Three qubits on a chain with antisymmetric exchange, and one mode with transverse coupling

With Pauli matrices X, Y, Z and an untruncated oscillator a, in units of a's quantum,
H = 1.5(Z₁ + Z₂ + Z₃) − 0.5(X₁Z₂ − Z₁X₂ + X₂Z₃ − Z₂X₃) + a†a + (X₁ − X₃)(a + a†).
Bound the ground energy E from below, by sums of squares and by constraints on the ground state's moments.

Bounds are rounded outwards (lower ones down, upper ones up). Gaps and percentages come from the printed numbers.

H is real. A Ritz state with up to 20 quanta gives E ≤ −7.06103166, which is S ≈ 2.39 below the uncoupled level at −4.671. Dropping the square A†A with A = X₁ − X₃ + a leaves −2 + 1.5(Z₁ + Z₂ + Z₃) − 0.5(X₁Z₂ − Z₁X₂ + X₂Z₃ − Z₂X₃) + 2X₁X₃, so E ≥ −7.5193, a gap of 0.19 S.

Any other squares A†A may be dropped too, if what remains acts on the qubits alone. Letting A combine a, a† and qubit operators of the same symmetry gives −7.0807, closing 96% of that gap. Further terms in A, the best pair first, with the runners-up in brackets:
X₁Z₂a and X₁Z₂a†: −7.061132, 99.98% closed (in their place, the pair with Z₂X₃a would reach about −7.061132 and that with X₁a −7.061132).

Pruned and rounded, such a certificate is H = R + Σ Qᵢⱼvᵢ†vⱼ, with Q positive semidefinite and given by its lower triangle:
v = (X₁, iY₁, X₃, iY₃, Z₁Z₂, Z₂Z₃, a, a†),
Q = [1.031; −0.362, 0.326; −1.031, 0.362, 1.031; 0.362, −0.325, −0.362, 0.326; 0.075, −0.217, −0.075, 0.217, 0.189; 0.075, −0.217, −0.075, 0.217, 0.189, 0.189; 0.896, −0.138, −0.896, 0.138, −0.105, −0.105, 0.937; 0.104, −0.138, −0.104, 0.138, 0.105, 0.105, 0, 0.063].
Expanding reproduces H's terms with oscillators, here up to adjoints:
X₁a: 0.896 + 0.104 = 1
X₃a: −0.896 − 0.104 = −1
a†a: 0.937 + 0.063 = 1
iY₁a: 0.138 − 0.138 = 0
iY₃a: −0.138 + 0.138 = 0
Z₁Z₂a: −0.105 + 0.105 = 0
Z₂Z₃a: −0.105 + 0.105 = 0
What remains is R = −3.155 + 0.776(Z₁ + Z₃) + 1.5Z₂ − 0.066(X₁Z₂ − Z₂X₃) + 0.5(Z₁X₂ − X₂Z₃) + 2.062X₁X₃ + 0.65Y₁Y₃ − 0.378Z₁Z₃ − 0.15(X₁Z₂Z₃ − Z₁Z₂X₃), whose lowest eigenvalue gives E ≥ −7.132. This short version closes 85% of the first gap.

Allowing every A that is linear in the oscillator is the same as minimizing ⟨H⟩ over moments of degree 2 with all ⟨A†A⟩ ≥ 0, and gives −7.06103174. An eigenstate also has ⟨[H, O]⟩ = 0.
A ground state has ⟨O†[H, O]⟩ ≥ 0 as well, since O cannot lower its energy. One case limits the fourth moment:
O = a²: ⟨2(X₁a†²a − X₃a†²a) + 2a†²a²⟩ ≤ 0.

In the table O runs over the products whose commutator fits the degree, and ⟨Oᵢ†[H, Oⱼ]⟩ is a positive matrix. A row keeps the bound from a subset of its constraints if that came out higher.
constraints | moments | lower bound | gap/S | time
degree 2: squares | 199 | −7.06103174 | 3.3e-8 | 40 ms
and [H, O] | 199 | −7.06103168 | 8.4e-9 | 50 ms
and O†[H, O] | 199 | −7.06103168* | 8.4e-9 | 0.6 s
degree 4: squares alone | 491 | −7.06103174 | 3.3e-8 | 0.3 s
and O†[H, O] for O = a² | 491 | −7.06103173 | 2.9e-8 | 0.3 s
and [H, O] | 491 | −7.06103168 | 8.4e-9 | 0.5 s
and O†[H, O] | 491 | −7.06103168* | 8.4e-9 | 10 s
*Proved, but the solver was too inaccurate to tell whether these constraints give more.
Squares of degree 4 alone gain nothing, as their quartic terms cannot cancel. The solver's residuals are bounded with the ground state's ‖aᵏψ‖ ≤ 2ᵏ, which follows from taking those powers for O. Maximizing ⟨H⟩ under the last row's constraints gives E ≤ −7.06013 with no trial state.

With ⟨H⟩ held below the Ritz bound, the sixth row encloses these moments of the equal mixture of ground states:
moment | first row's optimum (uncertified) | proved
⟨Z₁⟩ | −0.345 | [−0.3447, −0.3446]
⟨Z₂⟩ | −0.994 | [−0.9937, −0.9936]
⟨Z₃⟩ | −0.345 | [−0.3447, −0.3446]
⟨X₁Z₂⟩ | 0.932 | [0.9318, 0.9319]
⟨Z₁X₂⟩ | −0.074 | [−0.0739, −0.0738]
⟨X₂Z₃⟩ | 0.074 | [0.0738, 0.0739]
⟨Z₂X₃⟩ | −0.932 | [−0.9319, −0.9318]
⟨X₁a⟩ | −1.752 | [−1.7523, −1.7522]
⟨X₃a⟩ | 1.752 | [1.7522, 1.7523]